A bulk donor with uniaxial chiral spin–orbit coupling, in a Zeeman field

In effective atomic units, H = ½p² + 0.6(σ_xp_x + σ_yp_y) + σ_zp_z − 0.2σ_z − 1/r, with Pauli matrices σ. Enclose E, the lowest level with J_z = L_z + σ_z/2 = −3/2, in the 3D continuum.

Bounds are rounded outwards (lower ones down, upper ones up). Gaps and percentages come from the printed numbers.

Without the attraction, H₀ has the lowest band ½p² − √((0.6p_x)² + (0.6p_y)² + (p_z − 0.2)²). At its minimum the spin lies along the field, and the energy is E₀ = −1²/2 − 0.2 = −0.7.

Absorbing the coupling into a matrix gauge field costs at most (0.36 + 0.36 + 1)/2, so the diamagnetic inequality gives E ≥ −0.5 − 0.86 − 0.2 = −1.56. Giving 0.165p² to the attraction puts its lowest level in this sector, n = 2, at −0.125/0.33. Then the band of H₀ − 0.165p² starts at −1²/1.34 − 0.2 = −317/335. Together, E ≥ −1.32506. From above, the trial function r e^(−λr) with nℓ, m, spin = 2p, −1, ↓ has ⟨H⟩ = 0.5λ² − 0.5λ + 0.2, and λ = 0.5 gives E ≤ 0.075.

To prove E ≥ ε, show that H − ε has no negative eigenvalue. For a share t of the kinetic energy, write H − ε = [t(p² + λ²)/2 − 1/r] + W. The bracket is diagonal in the Sturmians, which are Coulomb functions with the common exponent λ and ⟨1/r⟩ = 1, here times i^ℓ. Its entries are tλn − 1, with n = radial nodes + ℓ + 1, so only the first few are negative. If W ≥ 0, then W ≥ WP(PWP)⁻¹PW for any projector P (Aronszajn), and with P on a few Sturmians that leaves a finite matrix. For one function φ, with w = ⟨s, Wφ⟩ on each Sturmian s, the determinant changes sign, so that one negative eigenvalue is lifted, if ⟨φ, Wφ⟩ + Σw²/(tλn − 1) < 0. Sturmians left out of a table have w = 0.

Take t = 0.29, λ = 1.3 and ε = −1.15. Then the band of H₀ − 0.145p² starts at −1²/1.42 − 0.2 = −321/355. That is at least ε + tλ²/2 = −0.90495, so W ≥ 0. For the single Sturmian φ with nℓ, m, spin = 2p, −1, ↓,
  Wφ = [1.846/r + 0.305 + 0.6(σ_xp_x + σ_yp_y) + σ_zp_z − 0.2σ_z]φ.
The table has each operator's element between s and φ at λ = 1. By scaling, w is their sum with the weights 0.305/1.3 ≈ 0.23462, 0.6, 1 and −0.2/1.3 ≈ −0.15385, plus 1.846 for s = φ.
s (nℓ, m, spin) | overlap | σ_xp_x + σ_yp_y | σ_zp_z | σ_z | w | tλn − 1 | w²/(tλn − 1)
2p, −1, ↓ | 2 | 0 | 0 | −2 | 2.623 | −0.246 | −27.97
3p, −1, ↓ | −1 | 0 | 0 | 1 | −0.3885 | 0.131 | 1.152
3d, −1, ↓ | 0 | 0 | −1 | 0 | −1.000 | 0.131 | 7.634
3d, −2, ↑ | 0 | 2 | 0 | 0 | 1.200 | 0.131 | 10.99
The last column and ⟨φ, Wφ⟩ = 2.623 add up to −5.6 < 0. That lifts the bracket's only negative entry, so E ≥ −1.15.

Now P takes all Sturmians with n ≤ N. The upper bound is Rayleigh–Ritz's in the same shells, with its own λ, and both are checked in interval arithmetic.
N | functions | λ | t | lower | upper | gap/binding | seconds, given λ
2 | 1 | 1.4 | 0.27 | −1.15 | 0.08 | 16 | 0.009
3 | 4 | 1.3 | 0.21 | −1.02 | −0.50 | 6.8 | 0.009
4 | 9 | 1.3 | 0.17 | −0.95 | −0.57 | 4.9 | 0.009
6 | 25 | 1.3 | 0.13 | −0.89 | −0.696 | 2.5 | 0.01
8 | 49 | 1 | 0.13 | −0.840 | −0.743 | 1.3 | 0.01
11 | 100 | 1.2 | 0.081 | −0.806 | −0.7677 | 0.50 | 0.02
15 | 196 | 1 | 0.079 | −0.7826 | −0.7753 | 0.095 | 0.05
21 | 400 | 1 | 0.073 | −0.77695 | −0.776759 | 0.0025 | 0.2
26 | 625 | 1 | 0.073 | −0.7768199 | −0.7768127 | 9.4e-5 | 0.5
The binding energy obeys 0.0768127 ≤ E₀ − E ≤ 0.0768199, and relative gaps use its lower end. The earlier lower bounds fall short of the best upper one by 1020% (diamagnetic inequality), 714% (shared kinetic energy) and 486% (one-function projection).

Perturbation theory from −1/8 adds 0.2 at first order, and −1.22 (ℓ = 2) at second order. Its total, −1.145, is below the best lower bound by 479% of the binding energy.

Keeping only the lowest angular momenta, at N = 15 and the same λ, with t searched afresh:
max ℓ | its weight in ψ at N = 26 (uncertified) | lower | upper
1 | 0.0037 | −1.18 | 0.08
2 | 0.0311 | −1.03 | −0.52
3 | 0.0806 | −0.96 | −0.58
4 | 0.1280 | −0.92 | −0.66
5 | 0.1526 | −0.876 | −0.704

The best Ritz function's moments (uncertified), with the first trial's in brackets, are ⟨1/r⟩ ≈ 0.158 (0.250), ⟨r⟩ ≈ 7.49 (5.00), ⟨σ_xp_x + σ_yp_y⟩ ≈ −0.102 (0), ⟨σ_zp_z⟩ ≈ −0.946 (0) and ⟨σ_z⟩ ≈ 0.971 (−1.00).

Varying the Zeeman field:
Zeeman field | E₀ | binding at least | at most
0 | −0.5 | 0.177315 | 0.177316
0.1 | −0.6 | 0.08030 | 0.08042
0.2 | −0.7 | 0.076812 | 0.076820
0.4 | −0.9 | 0.07227 | 0.07266
0.8 | −1.3 | 0.06734 | 0.06824

The sector's lowest level of H + gσ_z is concave in g, and its slope is the mean ⟨σ_z⟩. So the chords between lower bounds at ±g and E ≤ −0.7768127 enclose that mean.
g | lower at g | lower at −g | mean ≥ | ≤
0.06 | −0.7187467 | −0.8352379 | 0.9677 | 0.9738
0.006 | −0.7709944 | −0.7826484 | 0.9697 | 0.9727
0.0006 | −0.7762372 | −0.7774026 | 0.959 | 0.984